Frustrating spins 5/2 on a square pyramid

All 5 sites have spin s = 5/2. H = Σ J Sᵢ·Sⱼ over 8 bonds:
J = 1 on 1–2, 1–5, 2–3, 3–5, 4–5
J = x on 1–4, 2–5, 3–4
As x rises from 0, bound the first point x* at which the ground state's total spin changes.

Bounds are rounded outwards (lower ones down, upper ones up), and the intercepts and slopes of the states' lines are rounded up. Percentages come from the printed bounds.

Write H = A + xB. For x ≤ 0, Lieb–Mattis applies to the sublattices {1,3,4} and {2,5}, of spins 3×5/2 = 15/2 and 2×5/2 = 5, so S = 5/2. Let E be the lowest energy with S = 5/2, and F that of the other 12 sectors. Certified diagonalization (<0.1 s) gives, at x = 0:
S | multiplets | energy ≥ | slope ⟨B⟩ ≤
1/2 | 45 | −30.096 | 3.508
3/2 | 84 | −32.986 | 10.091
5/2 | 111 | −35.867 | 18.035
7/2 | 120 | −33.395 | 17.389
9/2 | 115 | −30.080 | 16.888
11/2 | 100 | −25.866 | 16.586
The 7 sectors left out have energy ≥ −20.709.

Split B into solvable pieces, with S(…) summing spins:
  S₄·S(1,3) ≥ −(5/2)×(5 + 1) = −15
  S₂·S₅ ≥ −(5/2)×(5/2 + 1) = −8.75
So B ≥ −15 − 8.75 = −23.75. By Weyl, F ≥ −33.395 − 23.75x while E's state at x = 0 gives E ≤ −35.866 + 18.035x, so x* ≥ 2.471/41.785 ≥ 0.0591.

E and F are concave, so they lie above their chords and below their states' lines ⟨A⟩ + x⟨B⟩. The spin holds while one of E's lines is under F's chords, and has changed once one of F's lines is under E's chords. A coarse scan first finds the spin changed at x = 0.5, so start there.
x = 0.5: E ≥ −28.31 with line −31.204 + 5.792x, and F ≥ −29.408 (S = 1/2) with line −27.928 − 2.958x.
  −35.866 + 18.035x minus F's chord is −2.471 at 0 and 2.5595 at 0.5, so x* ≥ 0.5×2.471/5.0305 ≥ 0.24.
  −27.928 − 2.958x minus E's chord is 7.939 at 0 and −1.097 at 0.5, so x* ≤ 0.5×7.939/9.036 ≤ 0.44.
x = 0.3: E ≥ −30.675 with line −35.421 + 15.826x, and F ≥ −30.245 (S = 3/2) with line −32.48 + 7.452x.
  [0, 0.3] is safe: at worst, at 0.3, −30.673 < −30.245.
  −35.421 + 15.826x minus F's chord is −0.4282 at 0.3 and 1.9 at 0.5, so x* ≥ 0.3 + 0.2×0.4282/2.3282 ≥ 0.336.
  −32.48 + 7.452x minus E's chord is 0.4306 at 0.3 and −0.444 at 0.5, so x* ≤ 0.3 + 0.2×0.4306/0.8746 ≤ 0.399.
x = 0.35: E ≥ −29.913 with line −34.999 + 14.534x, and F ≥ −29.9 (S = 3/2) with line −32.111 + 6.321x.
  [0.3, 0.35] is safe: at worst, at 0.35, −29.912 < −29.900.
  −34.999 + 14.534x minus F's chord is −0.0121 at 0.35 and 1.676 at 0.5, so x* ≥ 0.35 + 0.15×0.0121/1.6881 ≥ 0.3510.
  −32.111 + 6.321x minus E's chord is 0.01435 at 0.35 and −0.6405 at 0.5, so x* ≤ 0.35 + 0.15×0.01435/0.65485 ≤ 0.3533.
x = 0.355: E ≥ −29.8403 with line −34.9399 + 14.3654x, and F ≥ −29.868 (S = 3/2) with line −32.0644 + 6.1874x.
  −34.9399 + 14.3654x minus F's chord is −0.01201 at 0.35 and 0.027817 at 0.355, so x* ≥ 0.35 + 0.005×0.01201/0.039827 ≥ 0.3515.
  −32.0644 + 6.1874x minus E's chord is 0.01419 at 0.35 and −0.027573 at 0.355, so x* ≤ 0.35 + 0.005×0.01419/0.041763 ≤ 0.3517.

So 0.3515 ≤ x* ≤ 0.3517. The width is 0.057% of the lower end, and Weyl's bound reached 17% of that end. To first order in x, S = 3/2 would cross at (−32.986 + 35.867)/(18.035 − 10.091) ≈ 0.363. Classical spins start to cant near 0.310. Further diagonalization finds a ground state with S = 3/2 at x = 0.353; S = 1/2 at x = 0.5, 1 and 1.5; S = 3/2 at x = 2; S = 5/2 at x = 3, 5 and 10.